Contact forces on a line: energy bounds for AAABC with masses 1 : 1 : 1

Particles on a continuous line, at zero total momentum, have H = Σpᵢ²/2mᵢ − Σgᵢⱼ δ(xᵢ − xⱼ), with ħ = 1, masses m_A = 1, m_B = 1 and m_C = 1, and couplings g_AA = 1, g_AB = 3, g_AC = 1 and g_BC = 1. Like particles are bosons. Bound the bottom E of the spectrum of AAABC, and test its stability.

Bounds given as decimals are rounded outwards (lower ones down, upper ones up), and decimal values of ε down. Percentages come from the printed numbers.

Pairs. If the kinetic energy is shared out as Σaᵢⱼpᵢⱼ², with pᵢⱼ conjugate to xᵢ − xⱼ, each attractive pair contributes at least −g²/4a. With μ the reduced mass, the naive a = 1/(8μ) drops the pairs' overall motion, and Hall and Post's a = (mᵢ + mⱼ)/(2μΣm) does not. Their optimized version also mixes spectators' momenta into each pᵢⱼ (particles are numbered alphabetically). Percentages are gaps to the best upper bound, relative to its size.
The attractive pairs AA, AB, AC and BC get a = (1/4, 1/4, 1/4, 1/4) and E ≥ 3 × (−1) + 3 × (−9) + 3 × (−1) − 1 = −34 (142%), or a = (2/5, 2/5, 2/5, 2/5) and E ≥ 3 × (−5/8) + 3 × (−45/8) + 3 × (−5/8) − 5/8 = −85/4 (51%). With p₁₂ = (p₁ − p₂)/2, p₁₄ = (p₁ − p₄)/2 − (1/7)(p₂ + p₃) − (1/14)p₅, p₁₅ = (p₁ − p₅)/2 + (1/8)(p₂ + p₃) + (1/6)p₄ and p₄₅ = (p₄ − p₅)/2 + (5/22)(p₁ + p₂ + p₃), the shares can be a = (0.2503, 0.6555, 0.2938, 0.2469), rounded down, and E ≥ −16.86 (20%).

Orderings. Cut space into the orderings of the particles, and split each contact's g into shares y and y′ for the two orderings that meet there. In one ordering, give the particles numbers u that step up by y from left to right. Completing the squares |∂ᵢΨ + 2mᵢuᵢΨ|², with Σmu shifted to 0, absorbs those shares and leaves the energy ε = −2[Σmu² − (Σmu)²/Σm], so E ≥ min ε. One choice is y = g/2. Another is Barta's, 2mᵢuᵢ = −∂ᵢ ln ψ for ψ = exp(−Σκᵢⱼ|xᵢ − xⱼ|) with κ = μg, and then ε is ψ's local energy. Mirror images are counted together.
Here κ = 1/2 (AA), 3/2 (AB), 1/2 (AC) and 1/2 (BC).
ordering | ε for y = g/2 | 2mu from ψ | its ε
AAABC | −67/5 | −3, −2, −1, 4, 2 | −17
AAACB | −5 | −3, −2, −1, 1, 5 | −20
AABAC | −25 | −3, −2, 1, 2, 2 | −11
AABCA | −67/5 | −3, −2, 1, 1, 3 | −12
AACAB | −53/5 | −3, −2, 0, 0, 5 | −19
AACBA | −53/5 | −3, −2, 0, 2, 3 | −13
ABAAC | −107/5 | −3, −2, 1, 2, 2 | −11
ABACA | −107/5 | −3, −2, 1, 1, 3 | −12
ACAAB | −53/5 | −3, −1, −1, 0, 5 | −18
BAAAC | −53/5 | −5, 0, 1, 2, 2 | −17
Halving is limited by AABAC, where u = (0, 1/2, 2, 7/2, 4) and E ≥ −2[65/2 − 10²/5] = −25 (78%). Barta's choice is limited by AAACB, and gives E ≥ −20 (42%).

Best shares. Maximizing min ε, with y + y′ ≥ g at each contact, is a convex problem, whose solution is rounded here. The last column compares its multipliers with the orderings' probabilities in the best one-term trial state, each rounded so that they add up to 1.
ordering | y | ε | probability
AAABC | 0.5, 0.5, 2.09, −0.55 | −14.17 | 0.118 / 0.114
AAACB | 0.5, 0.5, 0.85, 1.55 | −14.24 | 0.064 / 0.054
AABAC | 0.5, 1.47, 0.91, −0.02 | −14.25 | 0.134 / 0.151
AABCA | 0.5, 1.59, 0.13, 1.02 | −14.17 | 0.099 / 0.103
AACAB | 0.5, 0.83, 0.15, 2 | −14.20 | 0.073 / 0.061
AACBA | 0.5, 0.92, 0.87, 1 | −14.17 | 0.086 / 0.087
ABAAC | 0.87, 1.53, 0.5, 0.09 | −14.18 | 0.133 / 0.150
ABACA | 0.95, 1.41, 0.08, 0.91 | −14.18 | 0.100 / 0.103
ACAAB | 0.83, 0.17, 0.5, 2.05 | −14.15 | 0.084 / 0.072
BAAAC | 2.13, 0.5, 0.5, 0.17 | −14.20 | 0.109 / 0.105
So E ≥ −14.25, and with six decimals in y, E ≥ −14.19 (0.92%, 0.09 s).

Upper bounds. The state exp(−Σ c × gap between neighbours) is continuous if each rate c depends only on the two groups that the gap separates, and an ordering then has weight Π1/c, as does its mirror image.
Barta's ψ has c = 3 (A|AABC), 5 (B|AAAC), 2 (C|AAAB), 5 (AA|ABC), 5 (AB|AAC), 4 (AC|AAB) and 6 (BC|AAA), and the weighted mean of its ε gives E ≤ −709/51. Rates (3.2, 4.6, 2.2, 5.1, 5.1, 4.3, 5.7) give −14.03, and a sum of six such terms gives −14.06 (8.6 s).

Result. The same method bounds the fragments, whose energies are the break-up thresholds. For the whole cluster, −14.19 ≤ E ≤ −14.06. The thresholds obey E(AAAB) ≥ −10.92, E(AABC) ≥ −7.81, E(AAB) + E(AC) ≥ −6.07 and E(ABC) + E(AA) ≥ −3.47, and the rest are no lower than the last, so AAABC is stable by at least 3.1.